Handy–Bessis bounds for the potential 1/r + 0.5r (five dimensions, ℓ = 3)

A particle in five dimensions has H = ½p² + V(r), with V = 1/r + 0.5r and ħ = m = 1. Its angular momentum is ℓ = 3. Bound the lowest level of this sector, E₀.

Bounds, including derived ones, are rounded outwards (lower ones down, upper ones up). Widths and widening factors come from the printed numbers.

The reduced radial function u obeys −0.5u″ + Uu = Eu, with U = 10r⁻² + r⁻¹ + 0.5r, and vanishes at the origin like r⁵. The lowest state has no node, so μₜ = ∫rᵗ Gu dr, with G = r⁵, are the moments of a positive measure. For a test function Gh, (H − E)Gh = GR with
  R = −0.5h″ − 5r⁻¹h′ + (0.5r + r⁻¹ − E)h.
At E = E₀, ∫GRu dr = 0. Taking h = rᵗ gives
  0.5μₜ₊₁ − Eμₜ + μₜ₋₁ − 0.5t(t + 9)μₜ₋₂ = 0
With μ₀ = 1, in terms of E and μ₁,
  μ₋₁ = E − 0.5μ₁
  μ₂ = −2 + 10E − 5μ₁ + 2Eμ₁
  μ₃ = 22 − 4E + 20E² − 2μ₁ − 10Eμ₁ + 4E²μ₁
  μ₄ = 4 + 24E − 8E² + 40E³ + 46μ₁ − 8Eμ₁ − 20E²μ₁ + 8E³μ₁
  μ₅ = −148 + 536E + 8E² − 16E³ + 80E⁴ − 256μ₁ + 216Eμ₁ − 24E²μ₁ − 40E³μ₁ + 16E⁴μ₁

Their Hankel matrix must be positive, also when weighted by r⁻¹. For instance,
  μ₂ − μ₁² = −2 + 10E − 5μ₁ + 2Eμ₁ − μ₁² ≥ 0
  μ₁μ₃ − μ₂² = −4 + 40E − 100E² + 2μ₁ + 104Eμ₁ − 20E²μ₁ − 27μ₁² + 10Eμ₁² ≥ 0
Where that fails, some h has R > 0, which the integral above forbids at E₀. At E = 3,
  h = r⁵ + 1000r⁴ − 28000r³ + 294000r² − 1383000r + 2474000
  h′ = 5r⁴ + 4000r³ − 84000r² + 588000r − 1383000
  h″ = 20r³ + 12000r² − 168000r + 588000
  R = 0.5r⁶ + 497r⁵ − 16999r⁴ + 231965r³ − 1627500r² + 6184000r − 12039000 + 9389000r⁻¹
R is positive for r > 0, with minimum 1200 at r ≈ 5.70. As h > 0 too, the local energy E + R/h exceeds E, and E₀ > 3 (Barta).
At E = 3.5,
  h = r⁷ + 1000r⁶ − 40000r⁵ + 620000r⁴ − 4620000r³ + 15520000r² − 10160000r − 39300000
  h′ = 7r⁶ + 6000r⁵ − 200000r⁴ + 2480000r³ − 13860000r² + 31040000r − 10160000
  h″ = 42r⁵ + 30000r⁴ − 800000r³ + 7440000r² − 27720000r + 31040000
  R = 0.5r⁸ + 496.5r⁷ − 23499r⁶ + 450944r⁵ − 4565000r⁴ + 25950000r³ − 80140000r² + 114590000r − 43330000 + 11500000r⁻¹
R is positive for r > 0, with minimum 9400 at r ≈ 5.37. Here h changes sign at r ≈ 6.08. Kept only where h < 0, so that hR < 0, the test function is a trial state of energy below E, so E₀ < 3.5.
The table has the best bounds found as more moments are used, each with an exactly checked h. Diagonalization guides the search for E. The interval's width is relative to the first excitation energy in this sector, E₁ − E₀ ≈ 0.577.

moments up to | matrix size | E₀ | width | seconds
r² | 2 | ≥ 1.40 | — | 0.02
r⁴ | 3 | ≥ 2.56 | — | 0.02
r⁶ | 4 | [3.02, 4.87] | 3.2 | 0.04
r⁸ | 5 | [3.136, 3.43] | 0.51 | 0.04
r¹⁰ | 6 | [3.153, 3.186] | 0.057 | 0.04
r¹² | 7 | [3.155, 3.1667] | 0.020 | 0.05
r¹⁴ | 8 | [3.1635, 3.1651] | 0.0028 | 0.05
r¹⁶ | 9 | [3.16444, 3.16499] | 9.5×10⁻⁴ | 0.07
r²⁰ | 11 | [3.164531, 3.1645538] | 4.0×10⁻⁵ | 0.09
r²⁴ | 13 | [3.16454918, 3.1645500] | 1.4×10⁻⁶ | 0.1
r²⁸ | 15 | [3.164549327, 3.164549355] | 4.9×10⁻⁸ | 0.2

With moments up to r¹⁰: leaving out the matrix weighted by r⁻¹ widens the interval to [3.153, 3.24], by a factor of 2.6. Any positive factor may multiply both the measure and the test function, which changes the recursion. With moments up to r¹⁰, and factors scaled to the diagonalized state's size:

factor | E₀ | width
exp(−0.6r) | [3.1633, 3.1674] | 0.0071
exp(−1.4r) | [3.16419, 3.16477] | 0.0010
exp(−3r) | [3.1631, 3.16476] | 0.0029

With the factor exp(−1.4r),
  R = −0.5h″ + (1.4 − 5r⁻¹)h′ + (0.5r − 0.98 + 8r⁻¹ − E)h
  0.5μₜ₊₁ − [0.98 + E]μₜ + 0.2(7t + 40)μₜ₋₁ − 0.5t(t + 9)μₜ₋₂ = 0
At E = 3.155,
  h = r⁵ + 50r⁴ − 1030r³ + 5700r² − 9240r + 7900
  h′ = 5r⁴ + 200r³ − 3090r² + 11400r − 9240
  h″ = 20r³ + 600r² − 6180r + 11400
  R = 0.5r⁶ + 20.865r⁵ − 706.75r⁴ + 7754.05r³ − 42055.5r² + 122257.4r − 182222.5 + 109400r⁻¹
R is positive for r > 0, with minimum 13 at r ≈ 3.92. Also h > 0, so E₀ > 3.155.
At E = 3.1665,
  h = r⁷ + 1000r⁶ − 25000r⁵ + 227000r⁴ − 891000r³ + 1533000r² − 2133000r + 650000
  h′ = 7r⁶ + 6000r⁵ − 125000r⁴ + 908000r³ − 2673000r² + 3066000r − 2133000
  h″ = 42r⁵ + 30000r⁴ − 500000r³ + 2724000r² − 5346000r + 3066000
  R = 0.5r⁸ + 495.8535r⁷ − 16628.7r⁶ + 233506.5r⁵ − 1806755.5r⁴ + 8423231.5r³ − 24195284.5r² + 41763884.5r − 39608425 + 15865000r⁻¹
R is positive for r > 0, with minimum 560 at r ≈ 3.25. Here h changes sign at r ≈ 0.393 and 7.86, so E₀ < 3.1665.

moments up to | E₀ with this factor | width | seconds
r² | ≥ 3.04 | — | 0.01
r⁴ | [3.05, 3.22] | 0.29 | 0.02
r⁶ | [3.157, 3.193] | 0.062 | 0.03
r⁸ | [3.1617, 3.1660] | 0.0075 | 0.03
r¹⁰ | [3.16419, 3.16477] | 0.0010 | 0.03
r¹² | [3.164536, 3.16464] | 1.8×10⁻⁴ | 0.03
r¹⁴ | [3.164536, 3.1645515] | 2.7×10⁻⁵ | 0.04
r¹⁶ | [3.16454900, 3.1645506] | 2.8×10⁻⁶ | 0.06
r²⁰ | [3.164549333, 3.164549352] | 3.3×10⁻⁸ | 0.08

Perturbation theory about the Coulomb potential −7/r, whose lowest state is r⁵ exp(−1.4r), multiplies that state by 1 + h₁ + h₂ + …, with
  h₁ = (224r − 25r²)/140
  h₂ = (6762372r² − 1558900r³ + 91875r⁴)/5762400
Its partial sums, of the terms as rounded, compare with the best bounds on E₀ as follows.

order | energy term | sum | (sum − nearer bound)/(E₁ − E₀)
0 and 1 | 2257/700 ≈ 3.2243 | 3.2243 | 0.10
2 | ≈ −0.1089 | 3.1154 | −0.085
3 | ≈ 0.1027 | 3.2181 | 0.093
4 | ≈ −0.1413 | 3.0768 | −0.15
5 | ≈ 0.3189 | 3.3957 | 0.40
6 | ≈ −1.0483 | 2.3474 | −1.4

Let E* be the lowest level for ℓ = 4. With test functions r⁶ exp(−1.4r) h,
  R = −0.5h″ + (1.4 − 6r⁻¹)h′ + (0.5r − 0.98 + 9.4r⁻¹ − E)h
  0.5μₜ₊₁ − [0.98 + E]μₜ + 0.2(7t + 47)μₜ₋₁ − 0.5t(t + 11)μₜ₋₂ = 0
  μ₋₁ = (49 + 50E − 25μ₁)/470
  μ₂ = (−23910 + 1500E + 1553μ₁ + 2350Eμ₁)/1175
  μ₃ = (−407840 − 1122000E + 75000E² − 640653μ₁ + 192800Eμ₁ + 117500E²μ₁)/29375
At E = 3.47,
  h = r⁵ + 100r⁴ − 1900r³ + 10400r² − 16700r + 14200
  h′ = 5r⁴ + 400r³ − 5700r² + 20800r − 16700
  h″ = 20r³ + 1200r² − 11400r + 20800
  R = 0.5r⁶ + 45.55r⁵ − 1378.6r⁴ + 15115r³ − 83470r² + 248195r − 378750 + 233680r⁻¹
R is positive for r > 0, with minimum 28 at r ≈ 4.33. Also h > 0, so E* > 3.47.
At E = 3.52,
  h = r⁵ − 30r⁴ + 320r³ − 1200r² + 300r + 1300
  h′ = 5r⁴ − 120r³ + 960r² − 2400r + 300
  h″ = 20r³ − 360r² + 1920r − 2400
  R = 0.5r⁶ − 19.5r⁵ + 311.4r⁴ − 2530r³ + 10802r² − 22060r + 12990 + 10420r⁻¹
R is positive for r > 0, with minimum 6.6 at r ≈ 3.31. Here h changes sign at r ≈ 1.49 and 7.59, so E* < 3.52.
Moments up to r²⁰ put E* in [3.484120030, 3.484120063], and E* − E₀ in [0.319570678, 0.319570730].